Building Bazley's bound for ¹Σ⁺, ³Σ⁺ and ³Π in BeHeH⁵⁺ (line with spacings R and 3R/2, R = 1 bohr)

Two electrons move in the continuum around fixed nuclei: H, He and Be lie on a line in that order, with spacings R and 3R/2, where R = 1. In atomic units Ĥ = h₁ + h₂ + 1/r₁₂, with h = −∇²/2 − 1/r_H − 2/r_He − 4/r_Be. Energies omit the nuclear repulsion, 2/1 + 8/1.5 + 4/2.5 ≈ 8.933. The point group is C∞v, of whose rotations about the z axis only multiples of 45° are used to sort the states. In each of the sectors ¹Σ⁺ (totally symmetric), ³Σ⁺ and ³Π (transforming like x), the levels are E₀ ≤ E₁ ≤ …, with each multiplet counted once. Which configurations carry the lower bound on E₀?

Bounds are rounded outwards (lower ones down, upper ones up). Gaps and percentages come from the printed numbers.

The states of h below −1.59 are counted by the eigenvalues above 1 of its Birman–Schwinger kernel. Expanding that in 1518 Sturmians, with a bound on the rest, shows that eigenvalue number 19 is at most 0.965, so there are only 18: 8×σ + 4×π + δ. Gaussian orbitals |i⟩ approximate those, and 2×π + 4×σ more, marked °, allow for correlation. Bounds on their residuals prove h ≥ Σ eᵢ|i⟩⟨i| − 1.59(1 − P), where P projects on all 26. These are the main ones used below, with their radius about the centre of charge, their mean inverse distance from each kind of centre (which shows where they sit) and their e:

orbital | √⟨r²⟩ | ⟨1/r_H⟩ | ⟨1/r_He⟩ | ⟨1/r_Be⟩ | e
1σ | 0.880 | 0.40 | 0.68 | 3.99 | −9.755
2σ | 0.987 | 0.93 | 2.13 | 0.78 | −5.586
1π | 1.33 | 0.45 | 0.70 | 1.01 | −3.655
3σ | 1.44 | 1.08 | 0.99 | 0.90 | −3.509
4σ | 1.8 | 0.33 | 0.49 | 1.06 | −3.215
2π | 1.8 | 0.62 | 0.75 | 0.66 | −2.617
6σ | 2.3 | 0.73 | 0.61 | 0.62 | −1.955
3π | 2.7 | 0.33 | 0.44 | 0.51 | −1.912
8σ | 3.2 | 0.30 | 0.36 | 0.51 | −1.685
4π | 2.6 | 0.51 | 0.48 | 0.47 | −1.644
5π° | 1.6 | 0.55 | 1.01 | 1.10 | −1.222
6π° | 1.9 | 0.42 | 0.72 | 1.40 | −0.547
10σ° | 2.1 | 0.99 | 1.17 | 0.78 | −0.465
11σ° | 1.7 | 0.47 | 0.67 | 3.70 | −0.016
12σ° | 1.4 | 0.57 | 1.19 | 1.84 | 0.231

Without repulsion a configuration has its bare energy, the sum of its e. A state with an electron outside P is only known to lie above −9.755 − 1.59 = −11.345, a ceiling on every bound from these orbitals. Bazley's projection restores part of the repulsion: by Cauchy–Schwarz, 1/r₁₂ is at least the operator that is (Q r₁₂ Q)⁻¹ on a set Q of configurations and 0 elsewhere, so that replacement lowers every level. A bound is set either by an eigenvalue of the matrix inside Q or by something left outside. Q starts from the lowest configuration. Each later step adds the lowest one outside if that holds the bound down, and otherwise the one that gains most at that step. The first few give a certificate: with their bare energies D on a diagonal and a rounded matrix M ≥ Q r₁₂ Q, completing squares in D + M⁻¹ − x leaves as many negative ones as there are eigenvalues below x. That is done with the exact M⁻¹ and shown rounded, without terms under 0.0005, and rounding M and x can leave it a little below the table's row for the same configurations. The conclusions use each table's last row, and not these short certificates.

¹Σ⁺ has 12·13/2 (σ⊗σ) + 6·7/2 (π⊗π) + 1·2/2 (δ⊗δ) = 100 configurations. From above, 128 correlated Gaussians give −17.1640, which leaves 2.3460 to recover from bare (1σ)².

added to Q | its bare energy | bound set by | E₀ ≥ | recovered
(1σ)² | −9.755 − 9.755 = −19.510 | Q's matrix | −17.692 | 77.5%
1σ 4σ | −9.755 − 3.215 = −12.970 | Q's matrix | −17.653 | 79.2%
1σ 11σ° | −9.755 − 0.016 = −9.771 | Q's matrix | −17.598 | 81.5%
1σ 8σ | −9.755 − 1.685 = −11.440 | Q's matrix | −17.570 | 82.7%
1σ 6σ | −9.755 − 1.955 = −11.710 | Q's matrix | −17.553 | 83.4%
1σ 3σ | −9.755 − 3.509 = −13.264 | Q's matrix | −17.533 | 84.3%
1σ 2σ | −9.755 − 5.586 = −15.341 | Q's matrix | −17.505 | 85.5%
all 100 |  | Q's matrix | −17.391 | 90.3%

For the first three, with x = −17.602:

rows of M | rows of M⁻¹, to four decimals | diagonal of D + M⁻¹ − x
0.551  −0.136  −0.121 | 1.9245  0.2281  0.2429 | 0.0165
−0.136  1.389  −0.227 | 0.2281  0.7705  0.1728 | 5.4025
−0.121  −0.227  1.172 | 0.2429  0.1728  0.9118 | 8.7428

The quadratic form is about 8.743(v₃ + 0.028v₁ + 0.020v₂)² + 5.399(v₂ + 0.041v₁)² + 0.0005v₁². Outside Q nothing is below 1σ 2σ at −15.341, so E₀ ≥ −17.602, against the table's −17.598.

³Σ⁺ has 12·11/2 (σ⊗σ) + 6·5/2 (π⊗π) = 81 configurations. From above, 256 correlated Gaussians give −14.6366, which leaves 0.7044 to recover from bare 1σ 2σ.

added to Q | its bare energy | bound set by | E₀ ≥ | recovered
1σ 2σ | −9.755 − 5.586 = −15.341 | Q's matrix | −14.705 | 90.3%
1σ 3σ | −9.755 − 3.509 = −13.264 | Q's matrix | −14.683 | 93.4%
2σ 3σ | −5.586 − 3.509 = −9.095 | Q's matrix | −14.680 | 93.8%
1σ 6σ | −9.755 − 1.955 = −11.710 | Q's matrix | −14.677 | 94.3%
2σ 4σ | −5.586 − 3.215 = −8.801 | Q's matrix | −14.674 | 94.7%
2σ 12σ° | −5.586 + 0.231 = −5.355 | Q's matrix | −14.672 | 95.0%
1σ 10σ° | −9.755 − 0.465 = −10.220 | Q's matrix | −14.670 | 95.3%
all 81 |  | Q's matrix | −14.656 | 97.2%

For the first three, with x = −14.68:

rows of M | rows of M⁻¹, to four decimals | diagonal of D + M⁻¹ − x
1.571  −0.358  −0.124 | 0.6711  0.1355  0.0465 | 0.0101
−0.358  1.749  0.070 | 0.1355  0.6001  −0.0159 | 2.0161
−0.124  0.070  1.586 | 0.0465  −0.0159  0.6349 | 6.2199

The quadratic form is about 6.220(v₃ + 0.007v₁ − 0.003v₂)² + 2.016(v₂ + 0.067v₁)² + 0.0006v₁². Outside Q nothing is below 1σ 4σ at −12.970, so E₀ ≥ −14.68.

³Π has 12·6 (σ⊗π) + 6·1 (π⊗δ) = 78 configurations. From above, 256 correlated Gaussians give −12.5547, which leaves 0.8553 to recover from bare 1σ 1π.

added to Q | its bare energy | bound set by | E₀ ≥ | recovered
1σ 1π | −9.755 − 3.655 = −13.410 | Q's matrix | −12.650 | 88.9%
1σ 3π | −9.755 − 1.912 = −11.667 | Q's matrix | −12.635 | 90.6%
1σ 6π° | −9.755 − 0.547 = −10.302 | Q's matrix | −12.620 | 92.4%
1σ 2π | −9.755 − 2.617 = −12.372 | Q's matrix | −12.612 | 93.3%
1π 4σ | −3.655 − 3.215 = −6.870 | Q's matrix | −12.607 | 93.9%
1σ 5π° | −9.755 − 1.222 = −10.977 | Q's matrix | −12.604 | 94.2%
1σ 4π | −9.755 − 1.644 = −11.399 | Q's matrix | −12.602 | 94.5%
all 78 |  | Q's matrix | −12.582 | 96.8%

For the first three, with x = −12.621:

rows of M | rows of M⁻¹, to four decimals | diagonal of D + M⁻¹ − x
1.315  −0.299  −0.161 | 0.8061  0.1277  0.1358 | 0.0171
−0.299  2.520  −0.595 | 0.1277  0.4576  0.1933 | 1.4116
−0.161  −0.595  1.515 | 0.1358  0.1933  0.7504 | 3.0694

The quadratic form is about 3.069(v₃ + 0.044v₁ + 0.063v₂)² + 1.399(v₂ + 0.085v₁)² + 0.0010v₁². Outside Q nothing is below 1σ 2π at −12.372, so E₀ ≥ −12.621, against the table's −12.620.

Taking out of the full Q every configuration with an orbital of one symmetry lowers the bounds by:

orbitals | ¹Σ⁺ | ³Σ⁺ | ³Π
σ | 2.119 (to bare (1σ)²) | 0.685 (to bare 1σ 2σ) | 0.828 (to bare 1σ 1π)
π | 0.044 | 0.002 | 0.828 (to bare 1σ 1π)
δ | under 0.001 | unused | 0.002

The full bounds took 7.2 s. In the vector that attains each (uncertified), the slack comes from the projected repulsion and from replacing h by e. Those two parts reach from the unrounded bound up to that vector's own true energy, and so need not add up to the gap to the Gaussians' upper bound. That gap is also given relative to the ionization energy (the ion's ground energy, from a separate trial function, less this level's upper bound: −9.745 + 17.164 = 7.419 for ¹Σ⁺, −9.745 + 14.636 = 4.891 for ³Σ⁺, −9.745 + 12.554 = 2.809 for ³Π).

sector | leading weights | true − projected repulsion | ⟨h₁ + h₂⟩ − bare | gap
¹Σ⁺ | (1σ)² 0.987, 1σ 2σ 0.0041, 1σ 4σ 0.0034 | 2.2504 − 2.0320 = 0.2184 | 0.0310 | 0.2270 (3.1%)
³Σ⁺ | 1σ 2σ 0.992, 1σ 3σ 0.0062, 1σ 6σ 0.00020 | 0.6763 − 0.6687 = 0.0076 | 0.0127 | 0.0194 (0.40%)
³Π | 1σ 1π 0.955, 1σ 2π 0.032, 1σ 3π 0.0084 | 0.7845 − 0.7677 = 0.0168 | 0.0179 | 0.0273 (0.97%)